A wire with eight sharp bends

A hard-walled strip of width 1 has mitred corners. Its centre line comes from infinity, turns 90° left at A, runs 2.5, turns 105° right at B, runs 2, turns 60° left at C, runs 2.5, turns 105° right at D, runs 1.5, turns 60° left at E, runs 1, turns 30° right at F, runs 1, turns 75° left at G, runs 1, turns 75° left at H, and goes on for ever. Bound the eigenvalues λₙ of −∇² below the continuum's edge π².

Bounds are rounded outwards (lower ones down, upper ones up). Gaps and binding energies come from the printed numbers.

Let the two leads start 1/4 beyond the first and last inner corners. Cut each lead off. A hard wall at the cut raises the levels. A Robin wall with the coefficient κ = √(t − ε), where t is that lead's threshold, can only lower any level that lies below the energy ε. With ε at the edge, finite elements (Lehmann–Goerisch from below, Ritz from above) bracket the count:

lead kept, in widths | Robin levels ≥ | hard levels ≤ | count | time
0 | 8.460, 8.540, 8.761, 8.975, 10.26 | 8.534, 8.630, 9.523, 10.22 | 3 to 4 | 0.6 s
1/2 | 8.511, 8.579, 8.941, 9.151, 10.24 | 8.528, 8.611, 9.242, 9.694, 10.37 | 4 | 0.6 s
3/2 | 8.520, 8.594, 9.045, 9.283, 10.19 | 8.523, 8.599, 9.095, 9.391, 10.30 | 4 | 0.7 s

Putting ε at each level gives the lower bounds below, and trial tails that decay at the rate κ give the upper ones. Binding is the edge minus the upper bound.

n | κ | lower | upper | binding/edge | gap/binding
1 | 1.16 | 8.52140 | 8.52167 | 13.7% | 0.020%
2 | 1.127 | 8.59674 | 8.59706 | 12.9% | 0.025%
3 | 0.8943 | 9.06891 | 9.06938 | 8.11% | 0.059%
4 | 0.7341 | 9.3288 | 9.3303 | 5.46% | 0.28%

So exactly four levels lie below the edge. By the same method, a lone bend has its lowest level in [9.8597, 9.8599] at 30°, [9.7195, 9.7199] at 60°, [9.5159, 9.5166] at 75°, [9.1690, 9.1702] at 90° and [8.6429, 8.6454] at 105°. So by the upper bounds λ₁ binds 1.10 times as strongly as the sharpest bend alone. The table gives the trial probabilities (uncertified).

n | AB | BC | CD | DE | EF | FG | GH | both ends
1 | 17.5% | 17.8% | 29.8% | 28.1% | 3.6% | 1.1% | 0.6% | 1.5%
2 | 33.1% | 25.9% | 15.0% | 18.4% | 2.7% | 0.9% | 0.6% | 3.4%
3 | 0.2% | 0.1% | 3.8% | 1.9% | 3.8% | 23.1% | 38.3% | 28.8%
4 | 35.4% | 10.4% | 1.3% | 0.3% | <0.1% | <0.1% | 0.1% | 52.5%